Weighted clusters for the spin-1/2 Heisenberg model in a field on a modulated dice lattice, J = (0.2, 0.8, 1, 0.8), h = 1.5

Spins 1/2 sit on an infinite dice lattice with a periodic pattern of couplings. Its 2D cell has nine sites (A1 to A3, B1 to B3, C1, C2, D), and C2(−1,0) is C2 shifted by (−1,0) cells. Each cell's 18 bonds form four symmetry classes:
class 1, J₁ = 0.2: A1–B1, A2–B3, A3–B2 (making dimers)
class 2, J₂ = 0.8: A1–C1, A1–C2, A2–C1, A2–C2(−1,0), A3–C1, A3–C2(0,−1) (making a connected net)
class 3, J₃ = 1: A1–B2(0,1), A1–B3, A2–B1(−1,0), A2–B2, A3–B1, A3–B3(1,−1) (making hexagons)
class 4, J₄ = 0.8: A1–D(0,1), A2–D, A3–D(1,0) (making three-arm stars)
H = Σ J Sᵢ·Sⱼ − h Σ Sᶻᵢ counts each bond once, with h = 1.5 and ħ = 1. Bound the ground-state energy per site, e.

Bounds are rounded outwards (lower ones down, upper ones up), and the levels in the term-by-term sum down. Unless stated otherwise, gaps and percentages come from the printed numbers.

Let c₁, c₂, c₃, c₄ be the means of ⟨S·S⟩ over each class and m(A), m(B), m(C), m(D) those of ⟨Sᶻ⟩ over each letter's sites. Then e = (1/15)c₁ + (8/15)c₂ + (2/3)c₃ + (4/15)c₄ − 0.5 m(A) − 0.5 m(B) − (1/3)m(C) − (1/6)m(D). Let each bond take the field (15/46)|J| from an A site, (15/22)|J| from a B site, 0.625 |J| from a C site and 0.625 |J| from a D site. One bond splits by its total Sᶻ, with levels −0.05 ± √(0.1² + (9/253)²), −257/5060, 763/5060 in class 1; −0.2 ± √(0.4² + (11/92)²), −83/460, 267/460 in classes 2 and 4; −0.25 ± √(0.5² + (45/253)²), −257/1012, 763/1012 in class 3. Term by term, e ≥ −(1/3) × 0.1562 − 0.6175 − (2/3) × 0.7807 > −1.1901.

Any state bounds e from above. These repeat a unit along the given cell vectors, perhaps with commuting or disjoint gates on top, so that interval arithmetic can evaluate them on the infinite lattice.
optimized unit | repeated by | e ≤
nine unentangled spins | (1,0) (0,1) | −0.6422
nine spins with 18 commuting gates exp(−iθSᶻSᶻ), one a bond, in local axes | (1,0) (0,1) | −0.7397
one 16-site and one 11-site cluster | (1,1) (1,−2) | −0.7348
one 10-site and one 8-site cluster joined by three 4-site gates | (1,0) (1,−2) | −0.7505

For Anderson's cluster bound, spread one cell's total couplings, 0.6 for c₁, 4.8 for c₂, 6 for c₃, 2.4 for c₄, −4.5 for m(A), −4.5 for m(B), −3 for m(C) and −1.5 for m(D), over the matching terms in a cluster, to make an operator W. Averaged over its symmetry copies, ⟨W⟩ = 9e in the ground state, so e ≥ λ/9 for its lowest eigenvalue λ. The weights can be tuned, and other terms added with weights that cancel over equivalent places, since neither changes that average. These are five of 38 clusters tried with tuned weights, each the best trade-off of bound and simplicity in its size range, except IV, picked as a weaker contrast:
I, a class-3 bond with five of its seven neighbours: A1, B2(0,1), C2, A3(0,1), D(0,1), A2(0,1), C1
II, a class-3 bond with six of its seven neighbours and one further site: A1, B2(0,1), C2, A3(0,1), D(0,1), A2(0,1), B3, C1, A3(−1,1)
III, A1 with five of its six neighbours and six further sites: A1, D(0,1), C1, C2, B3, B2(0,1), A2, A3(0,1), A2(0,1), A3(−1,1), A3, A2(1,0)
IV, D with its three neighbours and eight further sites: D, A1(0,−1), A2, A3(−1,0), B1(−1,0), B1(0,−1), B2, B3(0,−1), C1, C2(−1,−1), C1(−1,0), C2(−1,0)
V, A1 with its six neighbours and seven further sites: A1, B1, D(0,1), B3, B2(0,1), A2(0,1), A3(−1,1), B1(−1,1), C1, C2, A3, A2(1,0), A2, A3(0,1)

The table has certified lower bounds on e, with the number of free weights in brackets. The gap is from a row's best bound to the best trial state's energy, relative to that energy's magnitude, 0.7505.
cluster | sites | bonds by class | equal weights | tuned weights | added pair terms | added three-site terms | gap | seconds
I | 7 | 1+3+2+2 | −0.8450 | −0.8048 (7) | −0.8018 (19) | −0.8014 (40) | 6.8% | 0.6
II | 9 | 1+3+4+3 | −0.8151 | −0.7839 (12) | −0.7789 (46) | −0.7782 (179) | 3.7% | 8
III | 12 | 2+6+4+3 | −0.8350 | −0.7675 (7) | −0.7614 (29) | −0.7606 (89) | 1.3% | 7
IV | 12 | 1+4+6+3 | −0.8263 | −0.8161 (8) | −0.8061 (38) | not run | 7.4% | 4
V | 14 | 3+6+8+3 | −0.8055 | −0.7650 (12) | −0.7598 (52) | not run | 1.2% | 27
On V, tuned weights close 74% of the gap from −0.8055 and added pair terms 9.5%. The 9 sites of II beat the 12 of IV by 0.0279.

Number the sites of III from 1 to 12. Each row's terms share its weight evenly.
for | terms | equal weight | mean in a ground state of that W | tuned weight
c₁ | 5–7, 6–8 | 0.6 | −0.086 | 0.6
c₂ | 1–3, 1–4 | 1.6 | −0.241 | 2.54
c₂ | 3–7, 4–8 | 1.6 | −0.450 | 1.12
c₂ | 3–11, 4–12 | 1.6 | −0.175 | 1.14
c₃ | 1–5, 1–6 | 3 | −0.350 | 3.75
c₃ | 5–10, 6–9 | 3 | −0.458 | 2.25
c₄ | 1–2 | 0.8 | −0.313 | 1.21
c₄ | 2–9, 2–10 | 1.6 | −0.359 | 1.19
m(A) | 1 | −9/14 | −0.391 | −1.94
m(A) | 7, 8 | −9/7 | −0.079 | −0.65
m(A) | 9, 10 | −9/7 | −0.405 | −1.44
m(A) | 11, 12 | −9/7 | 0.259 | −0.47
m(B) | 5, 6 | −4.5 | 0.405 | −4.5
m(C) | 3, 4 | −3 | 0.303 | −3
m(D) | 2 | −1.5 | 0.427 | −1.5
Equal weights let m(A) be −0.405 on site 9 but 0.259 on the equivalent site 11. Tuning gives these two terms the weights −0.72 and −0.24, and both means become −0.283 in a mixture of the tuned W's lowest states. For total Sᶻ = −1, 0, 1, 2, 3, W's lowest levels are −6.8698, −6.9072, −6.9076, −6.8562, −6.7127, and no other sector goes below the least of them. With these rounded weights, interval Cholesky factorization proves W ≥ −6.9076, so e ≥ −0.7676. The table's −0.7675 comes from a separate certificate, with the weights tuned to seven decimals.

That optimum still tells apart operators that the lattice makes equivalent. Added terms equalize the sets (a) and (b) in turn, each the best of up to four tried, using five of the 22 further free weights.
set | added terms | mean just before its turn | weight
(a) | SˣSˣ + SʸSʸ on 1–7, 1–8 | 0.105 | −0.46
(a) | SˣSˣ + SʸSʸ on 1–11, 1–12 | 0.099 | −0.27
(a) | SˣSˣ + SʸSʸ on 7–10, 8–9 | 0.165 | 0.37
(a) | SˣSˣ + SʸSʸ on 7–11, 8–12 | 0.192 | 0.36
(b) | SˣSˣ + SʸSʸ on 1–9, 1–10 | 0.114 | −0.22
(b) | SˣSˣ + SʸSʸ on 9–10 | 0.147 | 0.2
(b) | SˣSˣ + SʸSʸ on 11–12 | 0.188 | 0.02
The 15 earlier weights are now 0.6, 2.49, 1.15, 1.16, 3.84, 2.16, 1.25, 1.15, −1.71, −0.75, −1.54, −0.5, −4.5, −3, −1.5. With this rounding, W ≥ −6.8560, so e ≥ −0.7618, a gain of 0.0058. With unrounded weights, the two steps bring 93% and 7% of the gain. The table's −0.7614 comes from a separate certificate, with all 29 free weights tuned to seven decimals.

The best lower bound is the table's entry for V with added pair terms, whose certificate isn't printed. So −0.7598 ≤ e ≤ −0.7505, which is 0.1083 to 0.1176 below the unentangled state's −0.6422. Diagonalizing 9 sites with periods (1,0) (0,1) gives an uncertified −0.7739, which the lower bound rules out for the infinite lattice.
uncertified mean | optimum of cluster V | best trial state | difference × coefficient in e
c₁ | −0.2012 | −0.1705 | 0.0020
c₂ | −0.3070 | −0.2906 | 0.0087
c₃ | −0.3600 | −0.3699 | −0.0066
c₄ | −0.3192 | −0.3283 | −0.0024
m(A) | −0.3129 | −0.3690 | 0.0281
m(B) | 0.4086 | 0.4245 | −0.0080
m(C) | 0.4221 | 0.4527 | −0.0102
m(D) | 0.4134 | 0.4282 | −0.0025
The last column adds up to 0.0091, which differs from cluster V's gap of 0.0093 owing to rounding.

Retuning cluster III, without added terms, at other values of h gives these bounds, beside some of its uncertified means:
h | e ≥ | m(A) | m(B) | m(C) | m(D)
0 | −0.5366 | 0.00 | 0.00 | 0.00 | 0.00
0.5 | −0.6015 | −0.30 | 0.37 | 0.40 | 0.39
1 | −0.6826 | −0.30 | 0.39 | 0.41 | 0.40
2 | −0.8656 | −0.14 | 0.39 | 0.40 | 0.40
2.5 | −0.9919 | 0.05 | 0.40 | 0.40 | 0.41
3.5 | −1.3667 | 0.50 | 0.50 | 0.50 | 0.50
Used as a trial state at another h, the original ground state has energy e + (−(1/3)m(A) − (1/3)m(B) − (2/9)m(C) − (1/9)m(D))(h − 1.5), which can't be below that row's bound. Since e ≤ −0.7505, h = 2 gives (1/3)m(A) + (1/3)m(B) + (2/9)m(C) + (1/9)m(D) ≤ (−0.8656 + 0.7505)/(−0.5) ≤ 0.231 and h = 0.5 gives (1/3)m(A) + (1/3)m(B) + (2/9)m(C) + (1/9)m(D) ≥ (−0.6015 + 0.7505)/1 ≥ 0.149.